An electron and a repulsive charge in a three-quarter disc: Temple and Lehmann bounds

In effective atomic units, H = −½∇² + 1/r acts in the 2D continuum region r < 4, 0 < φ < 3π/2, with ψ = 0 at r = 4 and ψ = 0 on the flat part of the boundary. The wave function is regular at r = 0. Enclose E, the lowest level with the angular factor sin(2φ/3). Levels are counted within that sector.

Bounds, including intermediate ones, are rounded outwards (lower ones down, upper ones up). Gaps and percentages come from the printed numbers.

If E < ρ ≤ E₂, the second level, then (H − E)(H − ρ) ≥ 0. That gives Temple's E ≥ ⟨H⟩ − variance/(ρ − ⟨H⟩) whenever ⟨H⟩ < ρ. Since 1/r ≥ 0.25, and the second level without it is at least 1.332, E₂ ≥ 1.582. Rounding down, take ρ = 1.5.

The angular factor is an eigenfunction of the angular Laplacian with eigenvalue −4/9. Put r = 4x and write the radial function as r^(2/3) f(x). On 0 < x < 1,
  Hf = [−3x f″ − 7f′ + 24f]/(96x).
The measure is x^(7/3) dx, and f needs f(1) = 0. The first three basis functions are
  f₁ = 1 − x,  Hf₁ = (31/96)/x − 1/4
  f₂ = x − x²,  Hf₂ = −(7/96)/x + 11/24 − (1/4)x
  f₃ = x² − x³,  Hf₃ = −5/24 + (21/32)x − (1/4)x²
i, j | ⟨fᵢ, fⱼ⟩ | ⟨fᵢ, Hfⱼ⟩ | ⟨Hfᵢ, Hfⱼ⟩
1, 1 | 27/1040 | 141/5824 | 11939/430080
1, 2 | 27/1976 | 3/260 | 10525/1118208
2, 2 | 27/3344 | 1167/158080 | 6497/798720
1, 3 | 27/3344 | 831/126464 | 15643/2795520
2, 3 | 27/5225 | 6999/1391104 | 25679/3793920
3, 3 | 27/7700 | 2589/668800 | 923357/133545984

Alone, f₁ has ⟨H⟩ = 235/252 ≈ 0.9325 and variance 0.19964. Subtracting 0.19964/0.5675 ≈ 0.352 gives E ≥ 0.580.
The 2×2 secular equation 272160ε² − 852948ε + 541519 = 0 has roots 0.88453 and 2.2495 (rounded up), so E ≤ 0.88453. Lehmann's vector, which maximizes the Temple bound, is near
  f = f₁ + 2f₂ = 1 + x − 2x²,
  Hf = (17/96)/x + 2/3 − ½x,
with ⟨H⟩ = 22517/25452 ≈ 0.8847 and variance 0.08478. Subtracting 0.08478/0.6153 ≈ 0.1378 gives E ≥ 0.746.
The 3×3 secular equation ε³ − 7.475198ε² + 15.36334ε − 8.374065 ≈ 0 has roots 0.87161, 2.1642 and 4.4395 (rounded up), so E ≤ 0.87161. Lehmann's vector is near
  f = f₁ + 7f₂ − 5f₃ = 1 + 6x − 12x² + 5x³,
  Hf = −(3/16)/x + 4 − (161/32)x + (5/4)x²,
with ⟨H⟩ = 102049/116352 ≈ 0.8771 and variance 0.01038. Subtracting 0.01038/0.6229 ≈ 0.0167 gives E ≥ 0.8604.

More polynomials close the gap, which is given relative to Δ = E₂ − E ≈ 1.15:
functions | Ritz upper | Temple with Ritz's vector | Lehmann lower | gap/Δ | seconds
1 | 0.94 | 0.58 | 0.58 | 0.31 | 0.001
2 | 0.89 | 0.74 | 0.74 | 0.13 | 0.002
3 | 0.872 | 0.845 | 0.860 | 0.010 | 0.002
4 | 0.87012 | 0.86840 | 0.86933 | 6.9e-4 | 0.003
6 | 0.8700685 | 0.8700653 | 0.8700671 | 1.2e-6 | 0.007
8 | 0.87006838601 | 0.87006838470 | 0.87006838555 | 4.0e-10 | 0.008

The lower bound that each floor gives, with three functions (the last is min Hψ/ψ for a polynomial with one node):
floor | ρ | Lehmann
potential's minimum | 1.582 | 0.8623
local energy | 2.01 | 0.8683
At ρ = 1.5, raising the lower bound from 0.860 to 0.87006838555 closes 84% of the 3-function gap.

Local-energy bounds on the same level with ∂ψ/∂r = −σψ at r = 4:
σ | lower | upper
0 | 0.4129 | 0.4130
0.2 | 0.4860 | 0.4861
2 | 0.7360 | 0.7361
∞ (ψ = 0) | 0.8700 | 0.8701